A particle in a wavy disc with the harmonic 6

A hard wall follows (ρ cos t, ρ sin t), with ρ = 1 + 0.02 cos 6t. Bound the lowest eigenvalue λ of the continuum −∇² inside.

Bounds, including those on the sums u and v, are rounded outwards (lower ones down, upper ones up). Percentages come from the printed bounds.

The area is 1.0002π, so Faber–Krahn gives λ ≥ 5.782. In polar coordinates, these two sums solve −∇²ψ = k²ψ exactly, for k = 2.4 and 2.41:

u = J₀(2.4r) + 7.4 J₆(2.4r) cos 6θ − 92000 J₁₂(2.4r) cos 12θ + 3.6×10¹⁰ J₁₈(2.4r) cos 18θ
v = J₀(2.41r) + 7.3 J₆(2.41r) cos 6θ − 87000 J₁₂(2.41r) cos 12θ + 3.4×10¹⁰ J₁₈(2.41r) cos 18θ

Along the part of the wall that symmetry doesn't repeat, with each term rounded to four decimals and left out if that gives zero:

t | r | u on the wall | v on the wall
0° | 1.020 | −0.0222 + 0.0278 − 0.0019 + 0.0002 = 0.0039 | −0.0274 + 0.0281 − 0.0019 + 0.0002 = −0.0010
5° | 1.017 | −0.0189 + 0.0237 − 0.0009 = 0.0039 | −0.0241 + 0.0240 − 0.0009 = −0.0010
10° | 1.010 | −0.0099 + 0.0132 + 0.0009 − 0.0002 = 0.0040 | −0.0151 + 0.0133 + 0.0009 − 0.0002 = −0.0011
15° | 1.000 | 0.0025 + 0.0015 = 0.0040 | −0.0027 + 0.0015 = −0.0012
20° | 0.990 | 0.0151 − 0.0118 + 0.0007 + 0.0001 = 0.0041 | 0.0099 − 0.0119 + 0.0007 + 0.0001 = −0.0012
25° | 0.983 | 0.0243 − 0.0196 − 0.0006 = 0.0041 | 0.0191 − 0.0198 − 0.0006 = −0.0013
30° | 0.980 | 0.0277 − 0.0223 − 0.0012 − 0.0001 = 0.0041 | 0.0225 − 0.0225 − 0.0012 − 0.0001 = −0.0013

A fine grid with a bound on the second derivative proves u ≥ 0.0038 and v ≤ −0.0010 on the whole wall. As v(0) = 1, a nodal domain of v lies inside, so λ ≤ 2.41² = 5.8081. If u were negative somewhere inside, that nodal domain would have the level 2.4², and so by Faber–Krahn an area of at least 1.004π. The area 1.0002π is too small. So u is positive, and by Barta λ ≥ 2.4² = 5.76, which falls short of the first bound. Linear programs for the coefficients, which must leave a margin for the gaps in the grid, give:

highest order | lower | upper | gap/upper | time
0 | 5.55 | 6.03 | 8.0% | 0.1 s
6 | 5.783 | 5.812 | 0.50% | 0.2 s
12 | 5.7957 | 5.7987 | 0.052% | 0.3 s
24 | 5.79711 | 5.79734 | 0.0040% | 0.4 s

The best lower bound, 5.79711, beats Faber–Krahn by 0.26%.